Mean-field theory and entanglement in a compass model in a field on a star with four arms

Each site has a spin ½ with Pauli matrices X, Y, Z, and a string is a product of these. Is the lowest energy of a product of single-site states also a lower bound on the lowest eigenvalue E₀?
  (a) H = −2X₁X₂ − 2Y₁Y₃ − 2Z₁Z₄ − 3X₁X₅ − Y₁ − Y₂ − Y₃ − Y₄ − 2Y₅
  (b) H = 2X₁X₂ + 2Y₁Y₃ + 2Z₁Z₄ + 2X₁X₅ − X₁ − X₂ − X₃ − X₄ − X₅

Bounds are rounded outwards (lower ones down, upper ones up). Percentages come from the rounded numbers as printed.

(a) Such a product, with Bloch vectors (xᵢ, yᵢ, zᵢ), has the energy E = −2x₁x₂ − 2y₁y₃ − 2z₁z₄ − 3x₁x₅ − y₁ − y₂ − y₃ − y₄ − 2y₅. Each vector has length at most 1, so with one Lagrange multiplier for each site,
  L = 5(x₁² + y₁² + z₁²) + 2(x₂² + y₂²) + 3y₃² + (y₄² + z₄²) + 4(x₅² + y₅²) ≤ 15,
and completing the squares gives
  2E + L + 79/22 = 2(−x₁ + x₂)² + 3(x₁ − x₅)² + x₅² + (y₄ − 1)² + (−2z₁ + z₄)² + z₁² + (1/2)(2y₂ − 1)² + (2y₅ − 1)² + (1/3)(−2y₁ + 3y₃ − 1)² + (1/33)(11y₁ − 5)².
So every product of single-site states, and every mixture of them, has E ≥ −(15 + 79/22)/2 = −409/44 ≥ −9.2955.

Now allow entanglement, and start from the state with Y₁ = Y₂ = Y₃ = Y₄ = Y₅ = 1. With c = cos θ and s = sin θ, U = exp(iθG/2) has U†PU = cP + i·sPG if P anticommutes with G. Apply U in turn for
  G = X₁Z₅, c₁ = 15/17, s₁ = 8/17
  G = X₁Z₂, c₂ = 15/17, s₂ = 8/17
  G = X₁Z₄, c₃ = 12/13, s₃ = −5/13
Only products of the fixed strings have nonzero means in the starting state, so ⟨X₁X₂⟩ = s₂ = 8/17, ⟨Y₁Y₃⟩ = ⟨Y₁⟩ = c₁c₂c₃ = 2700/3757, ⟨Z₁Z₄⟩ = −c₁c₂s₃ = 1125/3757, ⟨X₁X₅⟩ = s₁ = 8/17, ⟨Y₂⟩ = c₂ = 15/17, ⟨Y₃⟩ = 1, ⟨Y₄⟩ = c₃ = 12/13, ⟨Y₅⟩ = c₁ = 15/17. This gives ⟨H⟩ = −2·(8/17) − 2·(2700/3757) − 2·(1125/3757) − 3·(8/17) − 2700/3757 − 15/17 − 1 − 12/13 − 2·(15/17) ≤ −9.6779. That is 4.1% deeper than the bound on products. So mean-field theory gives no lower bound, and every ground state is entangled.

On any set of mutually anticommuting strings P, Σ⟨P⟩² ≤ 1, because the operator Σ⟨P⟩P has the mean Σ⟨P⟩² and squares to that same number. These inequalities can be added with weights. The weighted sets
  3 × {X₁X₂, Y₂}
  2 × {Y₃}
  4 × {X₁X₂, Y₁Y₃, Z₁Z₄}
  2 × {Z₁Z₄, Y₄}
  2 × {Y₁Y₃, Z₁Z₄, X₁X₅}
  3 × {Z₁Z₄, X₁X₅, Y₁}
  5 × {X₁X₅, Y₅}
add up to 7⟨X₁X₂⟩² + 6⟨Y₁Y₃⟩² + 11⟨Z₁Z₄⟩² + 10⟨X₁X₅⟩² + 3⟨Y₁⟩² + 3⟨Y₂⟩² + 2⟨Y₃⟩² + 2⟨Y₄⟩² + 5⟨Y₅⟩² ≤ 21. By Cauchy–Schwarz, with each squared coupling divided by its coefficient in that sum,
  ⟨H⟩² ≤ 21·(4/7 + 4/6 + 4/11 + 9/10 + 1/3 + 1/3 + 1/2 + 1/2 + 4/5) = 11477/110,
so all states have ⟨H⟩ ≥ −10.2146.

Hence −10.2146 ≤ E₀ ≤ −9.6779, a gap of 5.5% of the trial energy's depth below the spectrum's mean (at 0). Numerically (uncertified) E₀ ≈ −9.7838, so the lower bound has 80% of the slack.

(b) Here E = 2x₁x₂ + 2y₁y₃ + 2z₁z₄ + 2x₁x₅ − x₁ − x₂ − x₃ − x₄ − x₅. With
  L = (7/2)(x₁² + y₁² + z₁²) + 3x₂² + (3/2)(x₃² + y₃²) + (3/2)(x₄² + z₄²) + 3x₅² ≤ 25/2,
we have
  2E + L + 32/15 = (1/6)(3x₃ − 2)² + (1/6)(3x₄ − 2)² + (1/6)(4y₁ + 3y₃)² + (5/6)y₁² + (1/6)(4z₁ + 3z₄)² + (5/6)z₁² + (1/3)(2x₁ + 3x₂ − 1)² + (1/3)(2x₁ + 3x₅ − 1)² + (1/30)(5x₁ + 2)².
So every product of single-site states has E ≥ −(25/2 + 32/15)/2 = −439/60 ≥ −7.3167.

Now allow entanglement, and take these blocks side by side (unnormalized, with Z = 1 on ↑):
  |↑↑↑⟩ + 2|↑↑↓⟩ + 2|↑↓↑⟩ + 3|↑↓↓⟩ − 3|↓↑↑⟩ − 2|↓↑↓⟩ − 2|↓↓↑⟩ − |↓↓↓⟩ on sites 1, 3 and 4, with ⟨X₁⟩ = −7/9, ⟨X₃⟩ = ⟨X₄⟩ = 8/9, ⟨Y₁Y₃⟩ = ⟨Z₁Z₄⟩ = −4/9
  |↑⟩ + |↓⟩ on site 2, with ⟨X₂⟩ = 1
  |↑⟩ + |↓⟩ on site 5, with ⟨X₅⟩ = 1
A term's mean is the product of its parts' means in the blocks. This gives ⟨H⟩ = 2·(−7/9) + 2·(−4/9) + 2·(−4/9) + 2·(−7/9) + 7/9 − 1 − 8/9 − 8/9 − 1 = −71/9 ≤ −7.8888. That is 7.8% deeper than the bound on products, so the ground state is entangled.

The weighted sets
  1 × {X₂}
  1 × {Y₁Y₃, X₃}
  2 × {X₁X₂, Y₁Y₃, Z₁Z₄}
  1 × {Y₁Y₃, Z₁Z₄, X₁}
  1 × {Z₁Z₄, X₄}
  1 × {X₅}
  2 × {Y₁Y₃, Z₁Z₄, X₁X₅}
add up to 2⟨X₁X₂⟩² + 6⟨Y₁Y₃⟩² + 6⟨Z₁Z₄⟩² + 2⟨X₁X₅⟩² + ⟨X₁⟩² + ⟨X₂⟩² + ⟨X₃⟩² + ⟨X₄⟩² + ⟨X₅⟩² ≤ 9. By Cauchy–Schwarz,
  ⟨H⟩² ≤ 9·(4/2 + 4/6 + 4/6 + 4/2 + 1 + 1 + 1 + 1 + 1) = 93,
so all states have ⟨H⟩ ≥ −√93 ≥ −9.6437.

Hence −9.6437 ≤ E₀ ≤ −7.8888, a gap of 22% of the trial energy's depth below the spectrum's mean (at 0). Numerically E₀ ≈ −7.8990, so the lower bound has over 99% of the slack.